A spin-8 Bose gas with collision energies 3, 6, 8, 4, 5, 4, 8, 0, 1: bounds for all particle numbers

N bosons of spin f = 8 share one spatial mode, so each has 17 states. With n_F the number of pairs of total spin F = 0, 2, 4, 6, 8, 10, 12, 14, 16,
H = 3 n₀ + 6 n₂ + 8 n₄ + 4 n₆ + 5 n₈ + 4 n₁₀ + 8 n₁₂ + n₁₆.
Bound the ground-state energy E_N for every N, and the energy per pair e = lim 2E_N/N².

Bounds are rounded outwards (lower ones down, upper ones up). Gaps and percentages come from the printed numbers.

The energy per pair is linear in the fractions x_F of pairs with each F, and any condensate bounds it from above. In one Zeeman state the x_F are squared Clebsch–Gordan coefficients, and the energies are about 1 for |8⟩, 0.5161 for |7⟩, 3.190 for |6⟩, 2.907 for |5⟩, 3.173 for |4⟩, 3.111 for |3⟩, 3.719 for |2⟩, 3.694 for |1⟩ and 3.530 for |0⟩. The lowest has x = (0, 0, 0, 0, 0, 0, 0, 15/31, 16/31) and the energy 16/31. Among all superpositions of two Zeeman states, the following have the two lowest interior minima. The state √p |8⟩ + √(1 − p) |5⟩ has at most p² + 2.9067 (1 − p)² + (14/31) p(1 − p), which is at most 0.827 at p = 0.776. The state √p |8⟩ + √(1 − p) |6⟩ has at most p² + 3.1898 (1 − p)² + (30/31) p(1 − p), which is at most 0.918 at p = 21/25. A search over all 17 amplitudes finds nothing below the best of these, so e ≤ 0.517, with x ≈ (0, 0, 0, 0, 0, 0, 0, 0.484, 0.516).

For k = 1, …, 16, the rank-k multipole's square, N + 2 Σ R_k(F) n_F with the 6j symbol R_k(F) = 17{8 8 F; 8 8 k}, isn't negative. So G_k = Σ R_k(F) x_F ≥ −1/(N − 1), which tends to 0. Minimizing over the x_F under such conditions bounds e from below. Start from e ≥ 0 at x₁₄ = 1, and each time impose the violated one that gains most.
1. G₃ = (−1596 x₀ − 1211 x₂ − 469 x₄ + 301 x₆ + 714 x₈ + 505 x₁₀ − 231 x₁₂ − 735 x₁₄ + 784 x₁₆)/1596 is −35/76 there. Imposing G₃ ≥ 0 gives e ≥ 0.483, at x₁₄ = 16/31 and x₁₆ = 15/31. In its place, G₄ (which was −0.29) would give 0.483 and G₂ (which was −0.18) would give 0.205.
All 16 now hold. As Σ x_F = 1,
3 x₀ + 6 x₂ + 8 x₄ + 4 x₆ + 5 x₈ + 4 x₁₀ + 8 x₁₂ + x₁₆ = 15/31 + (228/217) G₃ + (774/217) x₀ + (1370/217) x₂ + (1698/217) x₄ + (720/217) x₆ + (878/217) x₈ + (156/49) x₁₀ + (1664/217) x₁₂,
so for every N, (15/31) N(N − 1) − (228/217) N ≤ 2E_N ≤ (16/31) N(N − 1).

Unrounded, the best condensate has, for k ≤ 8, G₁ ≈ 0.68, G₂ ≈ 0.27, G₃ ≈ 0.031, G₄ ≈ 0.019, G₅ ≈ 0.13, G₆ ≈ 0.21, G₇ ≈ 0.21, G₈ ≈ 0.15. With its energy rounded up to 0.517, the excess of 0.034 over 0.483 comes from the certificate's terms (multiplier times value in the unrounded state), led by (228/217)·0.0307 for G₃ (95%). The other 5% is rounding.

Any q of the bosons have at least the q-particle ground energy, so that energy per pair also bounds e. It can be taken for the plain H, or after subtracting the best multiples of the G_k.
q | levels | e ≥, plain | e ≥, with G_k | gap | time
2 | 9 | 0.000 | 0.483 | 1.1% | 1 ms
3 | 41 | 0.258 | 0.483 | 1.1% | 40 ms
4 | 177 | 0.344 | 0.483 | 1.1% | 0.1 s
Gaps are shares of 559/153 − 0.517, the gain over the mean pair energy. So 0.483 ≤ e ≤ 0.517. With the energy capped at that upper bound, the linear program proves that the optimal condensate has x₀ ≤ 0.002 and a spin per boson, √(72 G₁), of 6.86 to 7.01.

At finite N, the bounds on E_N are:
N | ≥ (same certificate) | ≥ (linear program at this N) | ≤ (diagonalization) | ≤ (condensate)
4 | 0.8 | 0.8 | 2.1 | 3.1
5 | 2.2 | 2.2 | 3.9 | 5.2
6 | 4.1 | 4.1 | 6.2 | 7.8
8 | 9.3 | 9.3 | 12.4 | 14.5